Anticommutation bounds for the Kitaev model on a pair of butterflies linked at the wing tips

With Pauli matrices X, Y, Z on 8 sites, H is the sum of
−XᵢXⱼ on i–j = 1–4, 2–3, 5–8, 6–7
−YᵢYⱼ on i–j = 1–2, 3–7, 4–8, 5–6
−2ZᵢZⱼ on i–j = 1–3, 2–4, 5–7, 6–8
Bound its lowest eigenvalue E₀.

Bounds are rounded outwards (lower ones down, upper ones up). Percentages come from the printed bounds.

The 12 terms alone give E₀ ≥ −8×1 − 4×2 = −16. If strings P anticommute in pairs, (Σ cP)² = Σ c². Split H into such groups, and add up their minima:
  −X₁X₄ − Y₁Y₂ − 2Z₂Z₄ ≥ −√6
  −X₂X₃ − Y₃Y₇ − 2Z₁Z₃ ≥ −√6
  −X₅X₈ − Y₄Y₈ − 2Z₆Z₈ ≥ −√6
  −X₆X₇ − Y₅Y₆ − 2Z₅Z₇ ≥ −√6
So E₀ ≥ −4×√6 ≥ −9.798.

From above, take a stabilizer state with Z₁Z₃ = Z₂Z₄ = Z₅Z₇ = Z₆Z₈ = +1. The other 8 terms average 0, as each anticommutes with one of these (X₁X₄ with Z₁Z₃, X₂X₃ with Z₁Z₃, X₅X₈ with Z₅Z₇, X₆X₇ with Z₅Z₇, Y₁Y₂ with Z₁Z₃, Y₃Y₇ with Z₁Z₃, Y₄Y₈ with Z₂Z₄, Y₅Y₆ with Z₅Z₇). So E₀ ≤ −4×2 = −8.

Diagonalization certifies −9.42296 ≤ E₀ ≤ −9.42295. Relative to that upper bound, the groups are 4.0% off and the stabilizer state 15%. A moment bound minimizes ⟨H⟩ requiring only ⟨O†O⟩ ≥ 0, for O in the span of 1 and:
  the 24 single Paulis (6 moments after symmetry): no gain over −16
  the 12 terms, knowing only which anticommute (Lovász): E₀ ≥ −9.798, 4.0% off
  the terms, with their true products (19 moments): E₀ ≥ −9.798, 4.0% off
  + all strings on a site or bond (46 moments): E₀ ≥ −9.508, 0.90% off
  + products of touching terms (79 moments, 0.1 s): E₀ ≥ −9.42297, <0.001% off
  + products of any two terms (133 moments, 0.2 s): E₀ ≥ −9.42296, <0.001% off

Uncertified means of each type of term:
term | Lovász | last relaxation | a ground state
XX | 0.408 | 0.420 | 0.420
YY | 0.408 | 0.254 | 0.254
ZZ | 0.816 | 0.841 | 0.841